Lowest level of a quantum-well structure with 250 meV barriers

In this cross-section the outer rectangles reach to infinity. The inner columns are 3, 8 and 8 nm wide, and the inner rows, from the top, 4, 6 and 3 nm high.

  1    2   [3]   4    5
 [6]  [7]  [8]   9  [10]
 11  [12] [13] [14] [15]
 16  [17] [18] [19]  20
 21   22   23  [24]  25

Brackets mark the well material, with V = 0 and effective mass m = 0.045. Elsewhere V = 250 meV and m = 0.08. Bound the lowest level E of −∇·c∇ + V in the plane, where c = (38.1/m) meV·nm², and its binding energy below the continuum of the quantum wells. Where is the coarse lower bound's slack?

Bounds, including those on the binding energy, are rounded outwards (lower ones down, upper ones up). Gaps and binding energies come from the printed bounds.

In meV and nm, c = 846.7 in the well and 476.3 outside. Motion along any one column or row costs at least that line's one-dimensional lowest level ε.

line | well widths | ε ≥
column 1, 6, 11, 16, 21 | 4 nm | 107.4
column 2, 7, 12, 17, 22 | 13 nm | 26.1
column 3, 8, 13, 18, 23 | unbounded | 0
column 4, 9, 14, 19, 24 | unbounded | 0
column 5, 10, 15, 20, 25 | 10 nm | 37.8
row 1, 2, 3, 4, 5 | 8 nm | 50.6
row 6, 7, 8, 9, 10 | unbounded and unbounded | 0
row 11, 12, 13, 14, 15 | unbounded | 0
row 16, 17, 18, 19, 20 | 19 nm | 14.6
row 21, 22, 23, 24, 25 | 8 nm | 50.6

The outermost lines put the continuum's edge between 37.884 and 37.885. With ε as the potential along the other axis, and the smaller c throughout, the adiabatic bound is E ≥ 8.5 by columns and 14.2 by rows. Hard walls around a 10 nm strip give E ≤ 846.7×π²/100 ≤ 83.6, too high to show binding.

Hersch's method gives each shared border its own number p, and adds p∫ψ² over that border to the energy on one side and −p∫ψ² on the other, which changes nothing in total. Each rectangle then separates into intervals with these Robin coefficients at their ends (c∂ψ/∂n + pψ = 0), and E is at least the lowest rectangle's level. The table gives each interval's two coefficients and its ground state, with rounded constants and coordinates measured within the rectangle, and adds up the exact levels, each rounded down.

rectangle | x ends: ground state | y ends: ground state | level ≥
1 | (open, −95): exp(0.199x) | (−305, open): exp(−0.640y) | 250 − 19.0 − 195.4 = 35.6
2 | (95, −260): cosh(0.564x + 0.37) | (−175, open): exp(−0.367y) | 250 − 151.5 − 64.4 = 34.1
3 | (260, 315): sin(0.239(8−x) + 0.57) | (−110, open): exp(−0.130y) | 48.2 − 14.3 = 33.9
4 | (−315, 0): cosh(0.661(8−x)) | (−35, open): exp(−0.0735y) | 250 − 208.4 − 2.6 = 39.0
5 | (0, open): 1 | (−320, open): exp(−0.672y) | 250 − 215.1 = 34.9
6 | (open, −205): exp(0.242x) | (115, 305): cos(0.315y − 0.41) | −49.7 + 83.9 = 34.2
7 | (205, −110): sin(0.0731x + 0.29) | (−10, 175): cos(0.191y + 0.062) | 4.5 + 30.8 = 35.3
8 | (110, 165): cos(0.181x − 0.62) | (−55, 110): sin(0.0847(4−y) + 0.58) | 27.6 + 6.0 = 33.6
9 | (−165, 0): cosh(0.349(8−x)) | (−270, 35): cosh(0.576(4−y) + 0.13) | 250 − 58.1 − 157.9 = 34.0
10 | (0, open): 1 | (−45, 320): sin(0.205(4−y) + 0.50) | 35.5
11 | (open, −295): exp(0.619x) | (15, −115): cosh(0.259y + 0.12) | 250 − 182.8 − 32.0 = 35.2
12 | (295, −115): sin(0.139x + 0.38) | (120, 10): cos(0.144y − 0.78) | 16.4 + 17.4 = 33.8
13 | (115, 30): cos(0.132x − 0.80) | (70, 55): cos(0.151y − 0.50) | 14.8 + 19.3 = 34.1
14 | (−30, 45): sin(0.0178(8−x) + 0.32) | (35, 270): sin(0.202(6−y) + 0.56) | 0.2 + 34.3 = 34.5
15 | (−45, open): exp(−0.0531x) | (265, 45): sin(0.207y + 0.58) | −2.4 + 36.1 = 33.7
16 | (open, −350): exp(0.735x) | (215, −15): sin(0.295y + 0.58) | 250 − 257.3 + 41.4 = 34.1
17 | (350, −140): sin(0.107x + 0.25) | (380, −120): sin(0.172y + 0.37) | 9.7 + 24.9 = 34.6
18 | (140, −40): sin(0.0725x + 0.41) | (245, −70): sin(0.193y + 0.59) | 4.4 + 31.4 = 35.8
19 | (40, 160): cos(0.150x − 0.30) | (95, −35): cos(0.133y − 0.70) | 19.1 + 14.9 = 34.0
20 | (−160, open): exp(−0.336x) | (50, −265): cosh(0.581y + 0.18) | 250 − 53.8 − 160.6 = 35.6
21 | (open, −235): exp(0.493x) | (open, −215): exp(0.451y) | 250 − 116.0 − 97.1 = 36.9
22 | (235, 95): cos(0.430x − 0.85) | (open, −380): exp(0.798y) | 250 + 87.9 − 303.3 = 34.6
23 | (−95, −205): cosh(0.433x − 0.50) | (open, −245): exp(0.514y) | 250 − 89.2 − 126.1 = 34.7
24 | (205, 315): sin(0.229(8−x) + 0.55) | (open, −95): exp(0.112y) | 44.4 − 10.7 = 33.7
25 | (−315, open): exp(−0.661x) | (open, −50): exp(0.105y) | 250 − 208.4 − 5.3 = 36.3

Hence E ≥ 33.6, set by rectangle 8. Subdividing tightens this. Each row below uses the optimal p on its grid for the lower bound, and Rayleigh–Ritz with piecewise biquadratic functions for the upper one. Those end in exponential tails.

parts per inner side | per open side | numbers p | lower | upper | gap/binding | time
1 | 1 | 40 | 34.34 | 42.96 | 874% | 7 ms
2 | 2 | 180 | 36.16 | 37.60 | 146% | 30 ms
4 | 4 | 760 | 36.71 | 36.93 | 22% | 70 ms
8 | 8 | 3120 | 36.847 | 36.900 | 5.4% | 0.4 s
16 | 17 | 13284 | 36.884 | 36.898 | 1.4% | 2.9 s

It binds by 0.986 to 1.001 meV (the table divides by the first), where the adiabatic bound allows 23.7 and the certificate 4.3.

With undivided rectangles, the best p makes all 25 levels equal, and their Lagrange multipliers act as probabilities. On the best trial state the 25 inequalities have a total slack of 36.898 − 34.34 ≈ 2.6. The shares, uncertified, are:

rectangle | multiplier | trial probability | slack
13 | 19.4% | 21.6% | 6.5%
14 | 15.6% | 15.4% | 8.3%
15 | 12.0% | 11.2% | 10.9%
8 | 8.7% | 9.4% | 3.4%
24 | 9.7% | 7.4% | 4.0%
19 | 8.2% | 7.4% | 2.8%
3 | 5.5% | 6.1% | 0.9%
18 | 5.4% | 5.8% | 3.1%
10 | 6.1% | 5.1% | 5.1%
12 | 2.6% | 2.9% | 0.4%
7 | 1.6% | 1.6% | 0.5%
9 | 0.9% | 1.3% | 15.9%
23 | 0.9% | 1.0% | 16.5%
20 | 0.7% | 0.8% | 11.9%
17 | 0.5% | 0.6% | 0.2%
6 | 0.6% | 0.5% | 0.6%
2 | 0.3% | 0.4% | 3.4%
11 | 0.3% | 0.4% | 2.0%
25 | 0.3% | 0.3% | 1.0%
4 | 0.2% | 0.2% | 1.3%
22 | <0.1% | 0.1% | 0.7%
the other four together | 0.5% | 0.5% | 0.6%